A lower bound from overlapping impurity models for a C₁₂H₁₂ cation with one hexagon in the Hubbard model

The neutral parent is C₁₂H₁₂, with the SMILES C=CC=C1C=CC(=CC=C)C=C1. Its 12 carbons, numbered in that order, have one π orbital each, and the 12 bonds are 1–2–…–10, 11–12, 4–12 and 7–11. The Hamiltonian is H = −t Σ hᵢⱼ + U Σ nᵢ↑nᵢ↓, where hᵢⱼ = Σσ (c†ᵢσ cⱼσ + h.c.) hops along a bond. Here t = 1 and U = 2, so energies are in units of t.

We bound E₀, the lowest energy of this finite lattice model with 11 π electrons, by writing H as small impurity models plus free electrons.

Bounds are rounded outwards (lower ones down, upper ones up). Gaps and their percentages come from the printed numbers.

The Hückel levels are ±2.228, ±1.775, ±1.360, ±1 (twice) and ±0.186, so 11 free electrons leave an open shell, with one in the orbital at −0.186. The best determinant found gives −10.000 and a Lanczos vector of spin 1/2 over 731,808 determinants gives E₀ ≤ −10.752. The difference, 0.752, serves as the correlation energy.

Let P be the spin-summed density matrix of free electrons at a temperature τ. For τ = 0.5, the best of seven tried for single atoms, the chemical potential is −0.23 and the occupations, each rounded from its full value, are 1.96, 1.91, 1.81, 1.65 (×2), 0.96, 0.61, 0.16 (×2), 0.08, 0.04 and 0.01. In P, atom i is tied to just one other orbital, its bath fᵢ ∝ Σ Pᵢⱼcⱼ over j ≠ i. Since 2n↑n↓ = (n − 1)² + (n − 1), we take from H, for each atom, the two-orbital piece (nᵢ − 1)² − vΣσ(c†ᵢσfᵢσ + h.c.) + a(nᵢ − 1) + b(Σσ f†ᵢσfᵢσ − 1), with fᵢ normalized. What remains has no interaction, and the lowest energies of all the parts add up to a lower bound, although the fᵢ overlap. A piece's lowest energy is taken over all electron numbers. Below, fᵢ is row i of 100P, rounded and without its smallest entries, for the first of the equivalent atoms; v, a and b are tuned; and the slack is the piece's mean in the symmetry-averaged trial state less its bound.

atoms | fᵢ ∝ | v | a | b | energy ≥ | slack
1, 10 | 64c₂ − 9c₄ + 7c₃ | 0.32 | 0.58 | 0.2 | −0.3356 | 0.091
2, 9 | 64c₁ + 55c₃ − 7c₅ − 7c₁₂ + 3c₄ + 3c₇ | 0.64 | 0.37 | 0.19 | −0.8797 | 0.050
3, 8 | 55c₂ + 49c₄ + 7c₁ − 7c₆ − 7c₁₁ + 4c₅ + 4c₁₂ + 3c₈ | 0.37 | 0.62 | 0.24 | −0.4166 | 0.117
4, 7 | 50c₅ + 50c₁₂ + 49c₃ − 13c₇ − 9c₁ + 3c₂ + 3c₆ + 3c₉ + 3c₁₁ | 0.51 | 0.5 | 0.34 | −0.6404 | 0.070
5, 6, 11, 12 | 59c₆ + 50c₄ − 15c₁₁ − 7c₂ − 7c₈ + 4c₃ + 3c₇ | 0.52 | 0.47 | 0.27 | −0.6609 | 0.062

The 12 pieces add up to at least −7.1882. H's one-body matrix less theirs has eigenvalues e = −1.919, −1.533, −1.021, −0.817, −0.736, −0.679, −0.678, −0.671, −0.670, −0.489, −0.118 and 0.292, and the remainder is Σ e(n − 1) over those orbitals, plus (U/2)(11 − 12) = −1. With 11 electrons Σ e(n − 1) is at least −3.693, so E₀ ≥ −1 − 3.693 − 7.1882 = −11.8812. The 12 pieces' slacks add up to 0.904, which is 80% of the 1.1292 between this and the upper bound.

With P unrounded, τ sets how far the baths reach. A piece can also be a bond with its baths (orthogonalized to it and each other), any one-body terms and tuned shares of U. Each bound is found and verified in about 0.09 s for atoms and 0.4 s for bonds, and gaps are shares of the correlation energy.

τ | neighbours' share of Σ Pᵢⱼ², i ≠ j | E₀ ≥ from 12 atoms | gap | E₀ ≥ from 12 bonds | gap
0.1 | 88% | −12.090 | 178% | −11.410 | 88%
0.2 | 90% | −11.976 | 163% | −11.347 | 79%
0.3 | 92% | −11.937 | 158% | −11.287 | 71%
0.5 | 96% | −11.879 | 150% | −11.212 | 61%
0.7 | 98% | −11.899 | 153% | −11.198 | 59%
1 | 99% | −11.981 | 163% | −11.226 | 63%
2 | 99.9% | −12.117 | 182% | −11.320 | 76%

At τ = 0.7, the 14 connected triples with their baths (up to six orbitals, 14 s) give E₀ ≥ −10.971, a gap of 29%. Without baths, the bounds and gaps are −14.913 (553%) for atoms, −13.488 (364%) for bonds, −12.074 (176%) for triples and −11.379 (83%) for connected sets of four. At best, −10.971 ≤ E₀ ≤ −10.752. At other U, the best of those temperatures give:

U | best determinant | E₀ ≤ | τ | E₀ ≥ from atoms | gap | τ | E₀ ≥ from bonds | gap
0.5 | −13.6657 | −13.7156 | 0.1 | −14.0087 | 587% | 0.2 | −13.8132 | 196%
1 | −12.426 | −12.624 | 0.2 | −13.217 | 299% | 0.3 | −12.854 | 116%
4 | −6.441 | −8.124 | 1 | −10.085 | 117% | 1 | −8.913 | 47%
8 | −3.988 | −5.614 | 2 | −8.374 | 170% | 2 | −6.894 | 79%